Casimir inequalities for the spin-(½, 3/2, ½) Heisenberg chain of linked isosceles triangles

Each cell n ∈ ℤ has spins aₙ, bₙ and cₙ of lengths ½, 3/2 and ½ (ħ = 1), and

H = Σₙ [4 (aₙ·bₙ + bₙ·cₙ) + 3 aₙ·cₙ + cₙ·aₙ₊₁].

Bound the ground-state energy per cell, e, in exact rationals by adding angular momenta.

Bounds and percentage ranges are rounded outwards (lower ends down, upper ends up), but a fraction's decimal after ≈ is rounded to the nearest. The gap and percentages come from the printed bounds.

Averaged over n, let x = ⟨aₙ·bₙ + bₙ·cₙ⟩/2, y = ⟨aₙ·cₙ⟩ and z = ⟨cₙ·aₙ₊₁⟩, so that e = 8x + 3y + z. A block here is two groups of spins, with one coupling inside each and one between them. The pairs in a group of total length A add up to [A(A + 1) − Σs(s + 1)]/2, and groups of lengths A ≥ B have a scalar product in [−B(A + 1), AB]. A block's lowest level, averaged over its images under the lattice's symmetries, is a linear inequality on the means, and a linear program combines these.

Single bonds give x ≥ −5/4, y ≥ −3/4 and z ≥ −3/4, so e ≥ −10 − 9/4 − 3/4 = −13.

Blocks of three spins:
- (a₁ + b₁ + c₁)² ≥ 3/4 (spin ½ or more) puts its three pairs' sum at or above (3/4 − 2×3/4 − 15/4)/2, so 2x + y ≥ −9/4 (the last optimum had −13/4).
- c₁·(b₁ + a₂) ≥ −½×(2 + 1), so x + z ≥ −3/2 (was −2).
Then e = x + 3(2x + y) + (x + z) ≥ −5/4 − 27/4 − 3/2 = −19/2 = −9.5. An optimal point is x = −5/4, y = 1/4, z = −1/4. Such blocks of four, five or six gain nothing in x, y and z alone.

All two-group blocks of up to six among seven consecutive spins (ordered a₁, b₁, c₁, a₂, …), with 12 unknowns, stay at −19/2.

From above, take products of blocks in which two groups at full length are coupled to their least total spin. The projection theorem gives the moments, and a bond between blocks has their product. Periods of 1, 2 and 3 cells were searched.
- Single spins, repeated every two cells: point a₁, c₁, b₂ up and b₁, a₂, c₂ down. Then x = −3/4, y = 1/4 and z = −1/4, so e ≤ −11/2 = −5.5.
- Pairs, repeated every two cells: couple b₁ with a₁ to total spin 1, pointing up, so that ⟨a₁·b₁⟩ = −5/4, ⟨bᶻ₁⟩ = 5/4 and ⟨aᶻ₁⟩ = −1/4; likewise b₂ with c₂, pointing down; point a₂ up and c₁ down. Then x = (−2×5/4 − 2×5/8)/4 = −15/16, y = 1/8 and z = (−1/4 − 1/16)/2 = −5/32, so e ≤ −233/32 ≈ −7.2813.
- Up to five spins, repeated every two cells: couple b₁ with a₁ + c₁ (spin 1) to total spin ½, pointing up, so that, for example, ⟨a₁·b₁⟩ = −5/4, ⟨bᶻ₁⟩ = 5/6 and ⟨aᶻ₁⟩ = −1/6; likewise b₂ with a₂ + c₂, pointing down. Then x = −5/4, y = 1/4 and z = −1/36, so e ≤ −167/18 ≈ −9.2778.

Numerically, locally translation-invariant density matrices on 9 spins certify e ≥ −9.3243 (2 s for the best cluster tried), and a matrix-product state of bond dimension 32 certifies e ≤ −9.3177 (5 s). The gap between the rational bounds −19/2 and −167/18 is 0.222, about 2.4% of |e| ≈ 9.3177. By the numerical bounds, the rational lower bound's own error is 79 to 83% of that gap.

The matrix-product state has x = −1.2473, y = 0.2491 and z = −0.0869 (uncertified). Its excess over −19/2 is the sum of each inequality's slack times its multiplier:

inequality | slack | multiplier | product
x ≥ −5/4 | 0.0027 | 1 | 0.0027
2x + y ≥ −9/4 | 0.0045 | 3 | 0.0135
x + z ≥ −3/2 | 0.1658 | 1 | 0.1658

These products, from the rounded means, add up to 0.1820.

With coupling J on the z bonds, e = 8x + 3y + Jz. Other blocks then matter too:
- With a₁ + c₁ of length 0 or 1, 2 b₁·(a₁ + c₁) + 5 a₁·c₁ is at least 0 − 15/4 = −15/4 or −5 + 5/4 = −15/4, so 4x + 5y ≥ −15/4.

J | optimal x, y, z | e ≥
0 to 28/5 | −5/4, 1/4, −1/4 | −37/4 − (1/4)J
28/5 to 16 | −3/4, −3/20, −3/4 | −129/20 − (3/4)J